Weighted clusters for the mixed-spin (1/2, 1) Heisenberg model on the three-dimensional Lieb lattice

Spins 1/2 (A sites) and 1 (B sites) sit on the infinite three-dimensional Lieb lattice (a simple cubic lattice with an extra site on every bond). Its 3D cell has four sites (A, B1 to B3), and B1(0,1,0) is B1 shifted by (0,1,0) cells. Each cell's six bonds are equivalent, with J = 1: A–B1, A–B1(0,1,0), A–B2, A–B2(0,0,1), A–B3, A–B3(−1,0,0).
H = Σ J Sᵢ·Sⱼ counts each bond once, with ħ = 1. Bound the ground-state energy per site, e.

Bounds are rounded outwards (lower ones down, upper ones up), and a tiny safety margin can shift even round values. Gaps and percentages come from the printed numbers.

Let c be the mean of ⟨S·S⟩ over the bonds. Then e = 1.5 c. Adding angular momenta shows 6c ≥ −7/2 on a six-arm star (A, B1, B2, B3, B1(0,1,0), B2(0,0,1), B3(−1,0,0)). Multiplying by 0.25 gives e ≥ −0.8750.

Any state bounds e from above. These repeat a unit along the given cell vectors, perhaps with commuting or disjoint gates on top, so that interval arithmetic can evaluate them on the infinite lattice.
optimized unit | repeated by | e ≤
four unentangled spins | (1,0,0) (0,1,0) (0,0,1) | −0.75 + 10⁻⁶
four spins with 6 commuting gates exp(−iθSᶻSᶻ), one a bond, in local axes | (1,0,0) (0,1,0) (0,0,1) | −0.8647
one 8-site cluster | (1,1,0) (1,0,1) (0,1,1) | −0.8201
one 8-site cluster joined by two 3-site gates | (1,0,0) (0,1,1) (0,1,−1) | −0.8578

For Anderson's cluster bound, spread one cell's total coupling, 6 for c, over the matching terms in a cluster, to make an operator W. Averaged over its symmetry copies, ⟨W⟩ = 4e in the ground state, so e ≥ λ/4 for its lowest eigenvalue λ. The weights can be tuned, and other terms added with weights that cancel over equivalent places, since neither changes that average. These are six of 27 clusters tried with tuned weights, each the best trade-off of bound and simplicity in its size range, except V, picked as a weaker contrast:
I, A with two of its six neighbours: A, B1, B1(0,1,0)
II, A with four of its six neighbours: A, B2, B3, B2(0,0,1), B3(−1,0,0)
III, A with its six neighbours: A, B1, B2, B3, B1(0,1,0), B2(0,0,1), B3(−1,0,0)
IV, A with its six neighbours and one further site: A, B1, B1(0,1,0), A(0,−1,0), B2, B3, B2(0,0,1), B3(−1,0,0)
V, a bond with two of its six neighbours and five further sites: A, B1, A(0,−1,0), B1(0,1,0), A(0,1,0), B1(0,−1,0), A(0,−2,0), B1(0,2,0), A(0,2,0)
VI, a bond with its six neighbours and three further sites: A, B1, A(0,−1,0), B1(0,1,0), A(0,1,0), B1(0,−1,0), B1(0,2,0), B2, B3, B2(0,0,1), B3(−1,0,0)

The table has certified lower bounds on e, with the number of free weights in brackets. The gap is from a row's best bound to the best trial state's energy, relative to that energy's magnitude, 0.8647.
cluster | sites | bonds | equal weights | tuned weights | added pair terms | added four-site terms | gap | seconds
I | 3 | 2 | −1.1251 | none free | none free | not run | 30% | <0.1
II | 5 | 4 | −0.9376 | none free | none free | none free | 8.4% | <0.1
III | 7 | 6 | −0.8751 | none free | none free | none free | 1.2% | <0.1
IV | 8 | 7 | −0.9404 | −0.8751 (3) | −0.8751 (9) | −0.8751 (25) | 1.2% | 0.5
V | 9 | 8 | −1.1758 | −1.0995 (3) | −1.0915 (10) | −1.0911 (58) | 26% | 1
VI | 11 | 10 | −0.9637 | −0.8750 (3) | −0.8711 (10) | not run | 0.74% | 10
On VI, tuned weights close 90% of the gap from −0.9637 and added pair terms 3.9%. The 8 sites of IV beat the 9 of V by 0.216.

Number the sites of III from 1 to 7. Equal weights put 1 for c on 1–2, 1–3, 1–4, 1–5, 1–6, 1–7. For total Sᶻ = 7/2, 9/2, 11/2, 13/2, W's lowest levels are −3.5000, −3.5000, −3.5000, 3.0000, and no other sector goes below the least of them. Interval Cholesky factorization proves W ≥ −3.5001, so e ≥ −0.8751.

The best lower bound is the table's entry for VI with added pair terms, whose certificate isn't printed. So −0.8711 ≤ e ≤ −0.8647, which is 0.1147 to 0.1211 below the unentangled state's −0.75. Quantum Monte Carlo on 864 sites at temperature 1/20 gives an uncertified −0.8674 ± 0.0002, 58% of the way from the lower bound to the upper.